CH₃ torsion in 3-chloro-2-methylpropene: the A–E splitting

The CH₃ group of 3-chloro-2-methylpropene (SMILES C=C(C)CCl), with the dihedral Cl–C–C–C(also bonded to H and H) near 120°, turns about its C–C bond. In cm⁻¹, on 2π-periodic functions,

H = −5.35 d²/dφ² + V, V = 646(1 − cos 3φ)/2 − 25(1 − cos 6φ)/2.

V was fitted to MP2/def2-TZVP energies along a relaxed scan, and F = 5.35 comes from the reduced moment of inertia; the rounded numbers define H.

H mixes the waves exp(imφ) only within a class of m modulo 3. Let E_A and E_E be the lowest levels for m ≡ 0 and m ≡ 1, and bound δ = E_E − E_A. All claims are about this model, not about experiment.

Bounds, including derived ones, are rounded outwards (lower ones down, upper ones up). Widths, ratios and the difference of two Ritz values come from the printed numbers.

With c = cos 3φ, V = 298 − 323c + 25c² ≥ 0. The positive function exp(bc) has local energy Hψ/ψ = V + 48.15(bc − b²(1 − c²)). At b = 1.6 that is 174.736 − 245.96c + 148.264c², least at c = 0.829, so by Barta's inequality both levels are at least 72.72.

In plane waves the diagonal is 5.35m² + 310.5, and m is coupled to m ± 3 by −161.5 and to m ± 6 by 6.25. For E_E keep the 5 waves m = −5, −2, 1, 4, 7, whose diagonal entries are 444.25, 331.9, 315.85, 396.1, 572.65. The lowest eigenvector of this block is about (0.247, 0.578, 0.661, 0.391, 0.120), and gives E_E ≤ 82.56.

Since V ≥ 0 and E_E ≤ 82.6, on the omitted waves H − E_E is at least the diagonal matrix 5.35m² − 82.6, which is 259.8 at m = −8, 452.4 at m = 10, 564.75 at m = −11 and 821.55 at m = 13, and larger beyond. Eliminating them (a Schur complement) therefore takes at most Σₘ H_am H_mb/(5.35m² − 82.6) from the block, as a matrix in a and b. The corners lose 161.5²/259.8 + 6.25²/564.75 = 100.46 at m = −5 and 161.5²/452.4 + 6.25²/821.55 = 57.701 at m = 7; the off-diagonal entries beside them lose −3.89 and −2.23, and the diagonal loses 0.150 at m = −2 and 0.0863 at m = 4. With 74.91 subtracted from its diagonal, the lowered block has the positive pivots 268.9, 164.4, 89.30, 50.10, 0.072. So E_E ≥ 74.91.

Keeping more waves of least |m| in each class gives:

waves | E_A | E_E | δ | width/final δ | time
1 | ≤ 310.5 | ≤ 315.9 | no bound | – | 2 ms
3 | [−63, 108] | [−837, 112] | [−945, 175] | 1400000 | 10 ms
5 | [77.18, 81.63] | [74.91, 82.56] | [−7, 6] | 16000 | 20 ms
7 | [79.381, 79.478] | [79.34, 79.55] | [−0.14, 0.17] | 380 | 40 ms
9 | [79.41208, 79.41290] | [79.4125, 79.4149] | [−0.0004, 0.0029] | 4.0 | 50 ms
11 | [79.4122608, 79.4122629] | [79.4130758, 79.4130847] | [0.000812, 0.000824] | 0.015 | 80 ms
13 | [79.4122612087, 79.4122612089] | [79.4130774173, 79.4130774218] | [0.0008162084, 0.0008162131] | 5.8×10⁻⁶ | 90 ms

With 1 wave the omitted floor, 48.15 at |m| = 3, is not above the rounded upper bound 310.5, so E_A has no Schur bound. Barta's bound misses E_A by 6.7, or 8200 times δ, and the Schur bound overtakes it with 5 waves. The two levels' brackets separate with 11 waves. The difference of two Ritz values is no bound: with 9 waves it is 0.0020. For 3-chloro-2-methylpropene the splitting is 24.469 to 24.470 MHz, 0.000153 of the free rotor's value 5.35 cm⁻¹.

Changing one thing at a time:

change | waves | E_A | δ | lower end/0.0008162084
CD₃ (F = 2.72) | 17 | [57.006, 57.007] | [2.233×10⁻⁶, 2.234×10⁻⁶] | 0.00274
CT₃ (F = 1.84) | 21 | [47.016, 47.017] | [2.709×10⁻⁸, 2.710×10⁻⁸] | 3.32×10⁻⁵
cos 6φ term dropped | 15 | [85.057, 85.058] | [0.000656915, 0.000656918] | 0.805
coefficient 646 lowered to 550 | 13 | [72.207, 72.208] | [0.002245, 0.002246] | 2.75
coefficient 646 raised to 740 | 15 | [85.924, 85.925] | [0.0003222, 0.0003223] | 0.395

Without the term in cos 6φ H is Mathieu's operator with q = 646/48.15 ≈ 13.4164. The deep-well formula 288.9·√(2/π)·q^(3/4)·exp(−4√q) gives 0.0007005, which is 1.07 times the certified 0.000656915.

Gaps and ratios use the printed bounds unless stated. Intermediate decimals and uncertified values are each rounded from full precision. The final splitting is the row with 13 waves.